Exact dimer ground states of the spin-½ Majumdar–Ghosh zigzag chain

Each cell n ∈ ℤ has spins aₙ and bₙ of length ½ (ħ = 1), in that order. With Tₙ = aₙ + bₙ,

H = D + λV, D = Σₙ 0.5 Tₙ², V = Σₙ [bₙ·Tₙ₊₁ + aₙ₊₁·Tₙ].

Singlets on these dimers have energy 0. Bracket the range −λ₋ ≤ λ ≤ λ₊ in which no state is lower.

If C is a spin, or a sum of spins, outside a dimer of total spin T, and has length at most ℓ, then −r T²/2 ≤ C·T ≤ ℓ T²/2, with r = 1 for ℓ = ½ and ℓ + 1 otherwise, the triplet being the worst case. H ≥ 0 as long as each dimer's term in D pays for its terms in λV.

For λ > 0, the terms of V, grouped by dimer, obey (bₙ₋₁ + aₙ₊₁)·Tₙ ≥ −2 Tₙ²/2, so λ₊ ≥ 1/2.

Any state with ⟨λV⟩ < 0 wins once |λ| > ⟨D⟩/|⟨V⟩|. As a product state that repeats every cell, couple b₁ with a₂ to a singlet, so that ⟨b₁·a₂⟩ = −3/4. Per cell this has ⟨D⟩ = 3/4 and ⟨V⟩ = −3/2, so λ₊ ≤ 1/2. So λ₊ = 1/2 exactly.

For λ < 0, the terms of −V, grouped by dimer, obey −(bₙ₋₁ + aₙ₊₁)·Tₙ ≥ −Tₙ²/2, so λ₋ ≥ 1.

As a product state that repeats every cell, point a₁, b₁ up. Per cell this has ⟨D⟩ = 1 and ⟨V⟩ = 1, so λ₋ ≤ 1. So λ₋ = 1 exactly.